Bounds on the magnetization curve of the spin-1 Heisenberg antiferromagnet on a modulated simple cubic lattice, J = (3/4, 1/4, 1/2, 1)

Spins 1 sit on an infinite simple cubic lattice with a periodic pattern of couplings. Its 3D cell has four sites (A1, A2, B1, B2), and B2(0,0,−1) is B2 shifted by (0,0,−1) cells. Each cell's twelve bonds form four symmetry classes:
class 1, J₁ = 3/4: A1–B1, A1–B2(0,0,−1), A2–B1(−1,1,0), A2–B2(−1,0,0) (making chains)
class 2, J₂ = 1/4: B1–B2, B1–B2(0,−1,−1) (making chains)
class 3, J₃ = 1/2: A1–B1(−1,0,0), A1–B2(−1,0,−1), A2–B1(0,1,0), A2–B2 (making chains)
class 4, J₄ = 1: A1–A2, A1–A2(0,−1,−1) (making chains)
H = Σ J Sᵢ·Sⱼ − h Σ Sᶻᵢ counts each bond once, with ħ = 1. Bound the ground-state energy per site e at every h ≥ 0, and the field h* at which all spins become polarized.

Decimal bounds and ranges are rounded outwards (lower ends down, upper ends up). Gaps come from the rounded bounds.

Let c₁, c₂, c₃, c₄ be the mean of ⟨S·S⟩ over each class, and m that of ⟨Sᶻ⟩, which by site letter is m = (1/2)m(A) + (1/2)m(B). Then e = (3/4)c₁ + (1/8)c₂ + (1/2)c₃ + (1/2)c₄ − hm. A piece with total spin T has Tᶻ ≤ T, so any rising line under its levels, plotted against T, is an operator inequality in Tᶻ. Averaged over the piece's symmetry copies, it holds for these means in any state. S₁, S₂, … are a piece's spins as listed, and a sum of spins shares its letter with its quantum number.

The bond A1–B1 has levels −2, −1, 1 at T = 0, 1, 2, so c₁ ≥ max[−2, m(A) + m(B) − 2, 2m(A) + 2m(B) − 3].
The bond B1–B2 likewise gives c₂ ≥ max[−2, 2m(B) − 2, 4m(B) − 3].
The bond A1–B1(−1,0,0) likewise gives c₃ ≥ max[−2, m(A) + m(B) − 2, 2m(A) + 2m(B) − 3].
The bond A1–A2 likewise gives c₄ ≥ max[−2, 2m(A) − 2, 4m(A) − 3].
(a) On the six-arm star {A1, A2, B1, B1(−1,0,0), B2(0,0,−1), A2(0,−1,−1), B2(−1,0,−1)}, K = S₂+…+S₇ and T = S₁+K give S₁·K = (1/2)T(T+1) − (1/2)K(K+1) − 1. Its lowest level for each T is −2, −3, −4, −5, −6, −7, −1, 6 at T = 0, 1, 2, 3, 4, 5, 6, 7, and Tᶻ averages to 3m(A) + 4m(B). So
  2c₁ + 2c₃ + 2c₄ ≥ max[−7, 18m(A) + 24m(B) − 37, 21m(A) + 28m(B) − 43].
(b) On the two-arm star {A1, B1, B2(0,0,−1)}, K = S₂+S₃ and T = S₁+K give S₁·K = (1/2)T(T+1) − (1/2)K(K+1) − 1. Its lowest level for each T is −2, −3, −1, 2 at T = 0, 1, 2, 3, and Tᶻ averages to m(A) + 2m(B). So
  2c₁ ≥ max[−3, 2m(A) + 4m(B) − 5, 3m(A) + 6m(B) − 7].
(c) On the square {A1, A1(1,0,0), B1, B2(0,0,−1)} (opposite corners first), K = S₁+S₂, L = S₃+S₄ and T = K+L give K·L = (1/2)T(T+1) − (1/2)L(L+1) − (1/2)K(K+1). Its lowest level for each T is −6, −5, −3, 0, 4 at T = 0, 1, 2, 3, 4, and Tᶻ averages to 2m(A) + 2m(B). So
  2c₁ + 2c₃ ≥ max[−6, 2m(A) + 2m(B) − 6, 4m(A) + 4m(B) − 7, 6m(A) + 6m(B) − 9, 8m(A) + 8m(B) − 12].
(d) The two-arm star {A1, B1(−1,0,0), B2(−1,0,−1)} has the levels of (b), and Tᶻ averages to m(A) + 2m(B). So
  2c₃ ≥ max[−3, 2m(A) + 4m(B) − 5, 3m(A) + 6m(B) − 7].

Minimizing e under these, with c₁ ≤ 1, c₂ ≤ 1, c₃ ≤ 1, c₄ ≤ 1, |m(A)| ≤ 1 and |m(B)| ≤ 1, gives a broken line:
h | optimal c₁, c₂, c₃, c₄ | optimal m(A), m(B) | e ≥
0 to 3/2 | −3/2, −2, −1, −1 | 1/2, 0 | −19/8 − (1/4)h
3/2 to 7/2 | −5/4, −1, −3/4, −3/2 | 1/4, 1/2 | −35/16 − (3/8)h
7/2 to 9/2 | −7/8, 0, −7/8, −7/4 | 1/8, 3/4 | −63/32 − (7/16)h
9/2 to 21/4 | −3/4, 0, −3/4, −3/2 | 1/4, 3/4 | −27/16 − (1/2)h
21/4 to 23/4 | −1/2, 1/3, −1/2, −4/3 | 1/3, 5/6 | −5/4 − (7/12)h
23/4 to 31/4 | −1/4, 1/3, −1/4, −1 | 1/2, 5/6 | −37/48 − (2/3)h
31/4 to 8 | 0, 1/3, 0, −1/3 | 2/3, 5/6 | −1/8 − (3/4)h
above 8 | 1, 1, 1, 1 | 1, 1 | 15/8 − h
As e is concave in h, and its slope is at least −1, only the corners need proof, each by a positive combination of the inequalities. For example:
  h = 0: e = (1/8)c₂ + (1/2)(c₁ + c₃ + c₄) + (1/4)c₁ ≥ −1/4 − 7/4 − 3/8 = −19/8
  h = 21/4: e = (1/8)(c₂ − 4m(B)) + (1/2)(c₄ − 2m(A)) + (3/8)(c₁ − m(A) − 2m(B)) + (3/8)(c₁ + c₃ − 3m(A) − 3m(B)) + (1/8)(c₃ − m(A) − 2m(B)) ≥ −3/8 − 1 − 15/16 − 27/16 − 5/16 = −69/16
  h = 8: e = (1/8)(c₂ − 4m(B)) + (1/4)(c₃ − 2m(A) − 2m(B)) + (1/2)(c₄ − 4m(A)) + (3/8)(2c₁ − 3m(A) − 6m(B)) + (1/8)(2c₃ − 3m(A) − 6m(B)) ≥ −3/8 − 3/4 − 3/2 − 21/8 − 7/8 = −49/8

Trial states give upper bounds. In the cone state the spins have azimuth 0° at A1, 180° at A2, 180° at B1, 0° at B2, advancing by 0°, 180° and 180° per cell along the axes, and one polar angle θ. So e ≤ −(15/8) sin²θ + (15/8) cos²θ − h cos θ, which is least at cos θ = (2/15)h, up to 1.
State 1 has all spins up: c₁ = 1, c₂ = 1, c₃ = 1, c₄ = 1 and m = 1, so e ≤ 15/8 − h.

The pieces are added one at a time below. Gaps are relative to 1.875, the size of the trial energy at h = 0. The last column is what the inequalities allow once e is at most the trial energy, before that is rounded.
h | e ≥ from bonds | with (a) | with (b) | with (c) | with (d) | e ≤ | gap | m over its saturated value
0 | −3.750 | −2.500 | −2.375 | −2.375 | −2.375 | −1.875 (cone) | 27% | ≤ 0.46
2 | −3.750 | −3.032 | −3.032 | −2.938 | −2.938 | −2.141 (cone) | 43% | ≤ 0.66
4 | −4.125 | −4.000 | −3.907 | −3.750 | −3.719 | −2.941 (cone) | 41% | 0.14 to 0.80
6 | −5.125 | −5.084 | −4.875 | −4.782 | −4.771 | −4.275 (cone) | 26% | 0.33 to 0.93

Above h = 8 the lower bound equals the polarized state's energy, so h* ≤ 8. The cone is lower than that state up to h = 15/2. Small tilts εu, with u = −5, 5, 3, −3 on A1, A2, B1, B2 and reversed with each step along the second or third axis, do better. As Σ(uᵢ − uⱼ)² is 256, 72, 256 and 200 by class, they change a cell's energy by ε²/2 times hΣSᵢuᵢ² − ΣJSᵢSⱼ(uᵢ − uⱼ)² = 68h − 538, which is negative for h < 269/34. So 7.911 ≤ h* ≤ 8.000.